Band bottom of a hexagonal array of quantum dots with plane group p6mm

A particle in the infinite continuum has H = −∇²/(4π²) + V. The cell is spanned by two unit vectors 120° apart. With centres in fractional coordinates, V = −0.2 in a disc of radius 0.39 centred at (0, 0); and V = 0 elsewhere. Bound its least energy E₀.

Bounds are rounded outwards (lower ones down, upper ones up), and each term in a sum's upper bound is rounded up. Percentage widths come from the printed numbers.

The discs fill f = π×0.39²/(√3/2) ≈ 0.55176 of the cell. So ⟨V⟩ ≈ −0.110352, its variance is σ² ≈ 0.009893, and −0.2 ≤ E₀ ≤ −0.11035. Wave vectors are listed in the reciprocal basis, so exp(2πi G·r) is periodic for integers G = (h, j), and |G|² = (4/3)[h² + hj + j²]. The ground state is periodic, and every wave but the constant has kinetic energy t = |G|² ≥ 4/3. Temple's bound is ⟨V⟩ − σ²/(4/3 − 0.2 − ⟨V⟩) ≥ −0.11831. Capping all those t at 4/3 lowers H to 4/3 + V minus 4/3 times the projector on the constant. So E is a lower bound if 4/3 + V − E is positive, with harmonic mean at least 4/3. At E = −0.11762 that mean is 1/(0.55176/(4/3 − 0.08238) + 0.44824/(4/3 + 0.11762)) ≈ 1.333334.

The Fourier coefficients are V(G) = V f F S, where F = 2J₁(x)/x at x = 2π|G| × radius, and S is the mean of exp(−2πi G·r) over the centres. Let w sum |V(G)|² over a set of equivalent G, so that by Parseval the w total σ². Off the constant, H ≥ t − 0.2, so by the Schur complement any E below 17/15 with Σ w/(t − 0.2 − E) ≤ ⟨V⟩ − E is a lower bound. Try E = −0.11563, with F and w calculated from unrounded values:

G | count | t | x | F | S | w | w/(t − 0.08437) ≤
(1, 0) | 6 | 4/3 | 2.83 | 0.283 | 1 | 0.0058354 | 0.004673
(1, 1) | 6 | 4 | 4.90 | −0.128 | 1 | 0.00120602 | 0.000309
(2, 0) | 6 | 16/3 | 5.66 | −0.116 | 1 | 0.0009859 | 0.000188
(2, 1) | 12 | 28/3 | 7.49 | 0.035 | 1 | 0.000181 | 0.000020
(3, 0) | 6 | 12 | 8.49 | 0.064 | 1 | 0.000302 | 0.000026
(2, 2) | 6 | 16 | 9.80 | 0.019 | 1 | 2.60×10⁻⁵ | 0.000002
(3, 1) | 12 | 52/3 | 10.20 | −0.001 | 1 | 2.84×10⁻⁷ | 0.000001
(4, 0) | 6 | 64/3 | 11.32 | −0.038 | 1 | 0.0001064 | 0.000006

The remaining 0.00125, or 13% of σ², has t ≥ 76/3 and adds at most 0.000050. The total, 0.005275, is under ⟨V⟩ − E ≥ 0.005278, so E₀ ≥ −0.11563, which beats −0.11762.

In real space, cut out a disc of radius 0.5 around each dot, with a free (Neumann) wall, which can only lower the energy. These don't overlap, and H ≥ 0 between them. At E = −0.12552 the radial solution J₀(qr) has q ≈ 1.7147, no node, and u′/u ≈ −0.6080 at r = 0.39. The outer solution, with decay rate 2.226 and no slope at the wall, has the lower value −0.6082 there. Joined, they make a positive u with Hu ≥ Eu, so E₀ ≥ −0.12552, which is no better than −0.11563.

Now keep all waves below t = Λ, and write [g] for a function's matrix in them. Schur's bound subtracts ([V²] − [V]²)/(Λ − 0.2 − E) from [V]. Capping the kinetic energy at Λ replaces [V] by [1/(Λ + V − E)]⁻¹ − Λ + E, since a positive g is at least [1/g]⁻¹. Either way, E is a lower bound if t plus that matrix has no eigenvalue below E.

waves | Λ | Ritz (upper) | Schur | capped | width/(⟨V⟩ − E₀) | time
1 | 4/3 | −0.1103 | −0.1183 | −0.1177 | 150% | 3 ms
7 | 4 | −0.11478 | −0.11573 | −0.11572 | 19% | 4 ms
19 | 28/3 | −0.11521 | −0.11541 | −0.11541 | 4.1% | 3 ms
73 | 28 | −0.115269 | −0.115307 | −0.115307 | 0.77% | 8 ms
199 | 76 | −0.1152789 | −0.1152875 | −0.1152875 | 0.17% | 45 ms
595 | 676/3 | −0.1152813 | −0.1152831 | −0.1152831 | 0.037% | 0.6 s

So −0.1152831 ≤ E₀ ≤ −0.1152813. From 73 waves on, the width falls about as Λ^−1.5. The Ritz state has kinetic energy 0.0049, and 60% of its weight in the discs, which fill 55%.

Second-order perturbation theory has Σw/t ≈ 0.004377 + 0.000302 + 0.000185 + 0.000019 + 0.000025 + 0.000002 + 2×10⁻⁸ + 0.000005, plus at most 0.000050. Its energy, in [−0.11532, −0.11526], isn't placed on either side of E₀ by these bounds.

At other strengths:

V scaled by | ⟨V⟩ | capped, one wave | E₀ from 199 waves
−1 | 0.11035 | 0.10285 | [0.105439, 0.105449]
0.25 | −0.02759 | −0.02805 | [−0.027897, −0.027896]
1 | −0.11035 | −0.11762 | [−0.1152875, −0.1152789]
4 | −0.44141 | −0.54553 | [−0.51753, −0.51741]